11 repelling beads joined by 10 springs into a tree

Classical beads a to k move in three dimensions. Each of the springs ab, bc, cd, ck, de, dj, ef, eg, eh, ei has the energy r²/2, and each of the 55 pairs of beads adds 1/r, r being their distance. Springs can cross. Enclose the lowest energy E₀.

Bounds are rounded outwards (lower ones down, upper ones up), the best c down, and energies in other dimensions up. Unless stated otherwise, gaps come from the printed bounds.

For any w > 0, 1/r ≥ m(w) − wr²/2 with m = (3/2)w^(1/3), and equality at w = 1/r³. Giving each pair a weight w leaves Σ m(w) plus a quadratic form in the positions, with the matrix Ω = L − L(w), where L is the springs' graph Laplacian and L(w) that of the weights. So Ω ⪰ 0 proves E₀ ≥ Σ m(w).

Equal weights. The degrees are 1, 2, 3, 3, 5, 1, 1, 1, 1, 1, 1, and det(λ − L) = λ(λ − 1)³(λ⁷ − 17λ⁶ + 109λ⁵ − 333λ⁴ + 505λ³ − 363λ² + 113λ − 11). Its lowest nonzero root, 0.1723, must cover the eigenvalue 11w of L(w), so w = 0.01566 (rounded down) and E₀ ≥ 20.64.

Paths. There are 10, 17, 14, 10, 4 pairs at graph distances D = 1, 2, 3, 4, 5. Try w = c/D³. By Cauchy–Schwarz a pair's r² is at most D times the sum of r² along a shortest path, so it loads each spring there by c/D², shared equally among such paths. The loads, divided by c, are
de: 1 + 6/4 + 10/9 + 9/16 + 4/25 = 4.3336
cd: 1 + 4/4 + 9/9 + 10/16 + 4/25 = 3.785
bc: 1 + 3/4 + 4/9 + 6/16 + 4/25 = 2.7294
ef eg eh ei: 1 + 4/4 + 2/9 + 2/16 + 1/25 = 2.3872
dj: 1 + 2/4 + 6/9 + 1/16 = 2.2292
ck: 1 + 2/4 + 3/9 + 4/16 = 2.0833
ab: 1 + 1/4 + 2/9 + 2/16 + 4/25 = 1.7572
Loads up to 1 keep Ω ⪰ 0, so c ≈ 0.2308. The unrounded c gives m ≈ 0.92004, 0.46002, 0.30668, 0.23001, 0.18401 and E₀ ≥ 24.35. Testing Ω directly allows c = 0.3372, for 27.63.

Free weights. E is convex in the Gram matrix of the beads, so its minimum in 10 dimensions is easy to find, and its unrounded distances give the best w, here rounded down.
pairs | D | r | w | m | r in 3D
ab | 1 | 1.180 | 0.609 | 1.2714 | 1.18
bc | 1 | 1.460 | 0.321 | 1.0271 | 1.46
cd | 1 | 1.749 | 0.186 | 0.8562 | 1.75
ck | 1 | 1.227 | 0.54 | 1.2215 | 1.23
de | 1 | 1.928 | 0.139 | 0.7770 | 1.94
dj | 1 | 1.226 | 0.542 | 1.2230 | 1.22
ef eg eh ei | 1 | 1.352 | 0.404 | 1.1089 | 1.34–1.37
ac | 2 | 2.639 | 0.0544 | 0.5684 | 2.64
bd | 2 | 3.063 | 0.0347 | 0.4893 | 3.07
bk | 2 | 1.970 | 0.13 | 0.7599 | 1.96
ce | 2 | 3.570 | 0.0219 | 0.4197 | 3.59
cj | 2 | 2.270 | 0.0855 | 0.6608 | 2.25
df dg dh di | 2 | 2.775 | 0.0467 | 0.5402 | 2.63–2.94
dk | 2 | 2.604 | 0.0566 | 0.5759 | 2.61
ej | 2 | 2.612 | 0.056 | 0.5739 | 2.63
fg fh fi gh gi hi | 2 | 2.011 | 0.123 | 0.7460 | 1.77–2.59
ad | 3 | 4.210 | 0.0133 | 0.3554 | 4.22
ak | 3 | 2.956 | 0.0387 | 0.5074 | 2.95
be | 3 | 4.862 | 0.0087 | 0.3085 | 4.89
bj | 3 | 3.355 | 0.0264 | 0.4466 | 3.33
cf cg ch ci | 3 | 4.298 | 0.0125 | 0.3481 | 4.14–4.69
ek | 3 | 4.256 | 0.0129 | 0.3518 | 4.27
fj gj hj ij | 3 | 3.356 | 0.0264 | 0.4466 | 3.14–3.86
jk | 3 | 3.118 | 0.0329 | 0.4806 | 3.11
ae | 4 | 5.982 | 0.00467 | 0.2507 | 6.01
aj | 4 | 4.411 | 0.0116 | 0.3396 | 4.38
bf bg bh bi | 4 | 5.540 | 0.00588 | 0.2707 | 5.19–5.96
fk gk hk ik | 4 | 4.931 | 0.00833 | 0.3041 | 4.52–5.42
af ag ah ai | 5 | 6.630 | 0.00343 | 0.2262 | 6.19–7.06
Ω has the diagonal 0.255, 0.847, 1.741, 1.842, 3.141, 0.124, 0.124, 0.124, 0.124, 0.14, 0.156, and exact elimination finds only the positive pivots 0.255, 0.246, 0.290, 0.215, 0.684, 0.0006, 0.0006, 0.0006, 0.0005, 0.0006. So E₀ ≥ 30.91. Weights of 14 digits (0.01 s) give 30.93, and with the best of 150 descents in 3D,
30.93 ≤ E₀ ≤ 31.09.

Relative to the upper bound, the gap is 34% with equal weights, 22% with paths, 11% with the best c and 0.51% with free weights. The relaxed optimum spans 6 dimensions (numerically), with Σx² = 59.5, 3.16, 2.81, 2.02, 2.02, 2.02 along its principal axes. The trial has Σx² = 60.4, 6.22, 5.41. Of the gap, from unrounded values, 0.1% is the quadratic form Ω, and the tangents lose 99.9%, led by the rows of fg (77.0%), fj (8.7%) and df (4.2%). The best energies found in 1D (38.87) and in 2D (31.52) obey the same bound.